A Delsarte–Yudin test of an eigenspace embedding of the Clebsch graph as a ground state of 1/r on S⁴

N = 16 classical particles lie on the unit sphere in ℝ⁵, and r is the chord between two. The energy E sums 1/r over all 120 pairs, and E₀ is its minimum. The candidate is the vertices of the Clebsch graph, which is distance-regular with intersection array {5, 4; 1, 2}, projected on the eigenspace −3 of its adjacency matrix and normalized.

Bounds are rounded outwards (lower ones down, upper ones up).

A vertex has 5, 10 others at graph distances 1, 2. The eigenvalue equation for the inner products t_i at distance i reads 5t₁ = −3, 1 + 4t₂ = −3t₁, so they are −3/5, 1/5. Their squares sum to 16/5 over all vertices, which confirms the dimension 16/(16/5) = 5.

With t = x·y = 1 − r²/2, a pair has f(t) = 1/(2 − 2t)^(1/2). The zonal polynomials of S⁴ are P₁ = t, P₂ = (5t² − 1)/4, P₃ = (7t³ − 3t)/4, P₄ = (21t⁴ − 14t² + 1)/8, … Decimals are calculated from unrounded values, and then rounded.
t | partners n | f | P₂ | P₃ | P₄
−3/5 | 5 | 0.55901699 | 1/5 | 9/125 | −103/625
1/5 | 10 | 0.79056942 | −1/5 | −17/125 | 37/625
So E/N = ½ Σ n f = 5.3503896. The candidate's structure factors S_k = 1 + Σ n P_k are S₁ = 0, S₂ = 0, S₃ = 0, S₄ = 96/125, so it's a 3-design. Any configuration's S_k are sums of squares, and for h = Σ c_k P_k,
2E/N = 16c₀ − h(1) + Σ n (f − h) + Σ_(k≥1) c_k S_k.
A bound needs h ≤ f and c₁, c₂, … ≥ 0.

Equality needs h to touch f at each of the candidate's values of t, tangentially. That takes degree 3, which the design's strength covers. The divided differences of f at −3/5, −3/5, 1/5, 1/5 are
order 0: 0.55901699, 0.55901699, 0.79056942, 0.79056942
order 1: 0.17469281, 0.28944053, 0.49410588
order 2: 0.14343464, 0.2558317
order 3: 0.14049632
Newton's products expand as
t + 3/5 = 3/5 + P₁
(t + 3/5)² = 14/25 + (6/5) P₁ + (4/5) P₂
(t + 3/5)²(t − 1/5) = 16/125 + (96/175) P₁ + (4/5) P₂ + (4/7) P₃
So h = 0.76213961 + 0.42388665 P₁ + 0.22714477 P₂ + 0.08028361 P₃. The slack f − h = (t + 3/5)²(t − 1/5)² f⁽⁴⁾(ξ)/24 is nonnegative, like every derivative of f.

Hence E₀/N ≥ (16c₀ − h(1))/2 ≈ (16 × 0.76213961 − 1.4934546)/2. Both slack sums vanish exactly on the candidate, so it is a ground state, and 5.350389 ≤ E₀/N ≤ 5.350390. Newton's products have no negative coefficient on P₁, P₂, …, so the proof works for every f with nonnegative derivatives: the candidate is universally optimal in Cohn and Kumar's sense.

Lower degrees give 5.13 (degree 1, contacts at −0.067) and 5.294 (degree 2, contacts at −1, 0.086).